Two electrons in an elliptic quantum dot

Two electrons in a trap with frequencies 1 and 2.5 have the relative Hamiltonian H = p² + ¼[x² + 6.25y²] + λ/r on ℝ², in oscillator units, with λ = 20. E₁ ≤ E₂ ≤ … are its singlet levels that are odd in x and odd in y.

Bounds, including ρ, are rounded outwards (lower ones down, upper ones up). Gaps come from the printed numbers.

At λ = 0, the levels (i + ½) + 2.5(j + ½), with i odd and j odd, begin with 5.25 at (1, 1), 7.25 at (3, 1), 9.25 at (5, 1), 10.25 at (1, 3), 11.25 at (7, 1), 12.25 at (3, 3), 13.25 at (9, 1), 14.25 at (5, 3), 15.25 at (1, 5), 15.25 at (11, 1) and 16.25 at (7, 3). The tangent 20/r ≥ 30/3.51 − 10r²/3.51³ takes 0.924993 off each squared trap frequency, leaving modes 0.27387 and 2.30760. So E₁ ≥ 12.419 from 8.54701 + 1.5 × 0.27387 + 1.5 × 2.30760 and E₂ ≥ 12.966 from 8.54701 + 3.5 × 0.27387 + 1.5 × 2.30760.

Trial functions are rᵏ sin lθ exp(−0.4r²), with θ the angle from the x axis and |l| ≤ k ≤ D. H sends rᵏ to (l² − k²)rᵏ⁻² + λrᵏ⁻¹ + (1.6k + 1.6)rᵏ + (0.9225 − 1.3125 cos²θ)rᵏ⁺², and between l = 2, 4 and 6, cos²θ has diagonal 1/2, 1/2, 1/2 and couplings 1/4 and 1/4.

Levels rise with λ, and if Eₙ₊₁ ≥ ρ, a state with mean η < ρ and variance σ² proves Eₙ ≥ η − σ²/(ρ − η). So start from E₁₁ ≥ 16.25, and raise λ while the Ritz value of E₁₀ (D = 28) stays under that.
λ | Ritz values just below η | η − σ²/(ρ − η) | from here on
2 | 13.04, 13.92, 14.95, 15.88 | 16.1119 − (4.6×10⁻⁶)/(16.25 − 16.1119) | E₁₀ ≥ 16.111
2.5 | 12.15, 13.24, 14.08, 15.13 | 16.0314 − 0.0010/(16.111 − 16.0314) | E₉ ≥ 16.018
4.5 | 12.29, 12.86, 14.01, 14.74 | 15.8121 − (4.6×10⁻⁵)/(16.018 − 15.8121) | E₈ ≥ 15.811
7.5 | 12.12, 13.49, 13.90, 15.11 | 15.7162 − 0.00020/(15.811 − 15.7162) | E₇ ≥ 15.714
9 | 11.03, 12.67, 14.05, 14.41 | 15.6366 − (2.9×10⁻⁵)/(15.714 − 15.6366) | E₆ ≥ 15.636
12.5 | 10.68, 12.29, 13.89, 15.26 | 15.5832 − (3.9×10⁻⁵)/(15.636 − 15.5832) | E₅ ≥ 15.582
13 | 10.85, 12.46, 14.06 | 15.4310 − (9.6×10⁻⁶)/(15.582 − 15.4310) | E₄ ≥ 15.43
17 | 12.15, 13.77 | 15.3748 − (1.1×10⁻⁵)/(15.43 − 15.3748) | E₃ ≥ 15.374

At λ = 20, take ρ = 15.374. On the lowest two Ritz vectors, each negative eigenvalue μ of H − ρ against (H − ρ)² gives one of Lehmann's lower bounds ρ + 1/μ, from E₂ down. E₁'s gap is relative to its Coulomb shift 7.80.
D | functions | E₂ | E₁ | σ² for E₁ | gap | time
4 | 4 | [9.20, 19.05] | ≤ 14.688 | 4.4 | – | 7 ms
6 | 9 | [12.90, 16.70] | ≤ 13.658 | 2.3 | – | 8 ms
8 | 16 | [13.13, 15.58] | ≤ 13.251 | 1.1 | – | 10 ms
12 | 36 | [13.40, 14.81] | [12.80, 13.07] | 0.12 | 3.5% | 20 ms
16 | 64 | [14.56, 14.70] | [13.0503, 13.0527] | 0.0049 | 0.031% | 40 ms
24 | 144 | [14.68813, 14.68824] | [13.05238375, 13.05238437] | 1.4×10⁻⁶ | 7.9×10⁻⁶% | 90 ms
32 | 256 | [14.688232990, 14.688233009] | [13.052384317, 13.052384318] | 1.4×10⁻¹⁰ | 1.3×10⁻⁸% | 0.20 s
Neither 7.25 nor 12.966 could have served as Temple's ρ for E₁. E₁'s trial state has weights 0.3097, 0.4125, 0.2026, 0.0598, 0.0128, 0.0022, 0.0003 in l = 2, 4, 6, 8, 10, 12, 14, and under 0.0001 in each other l.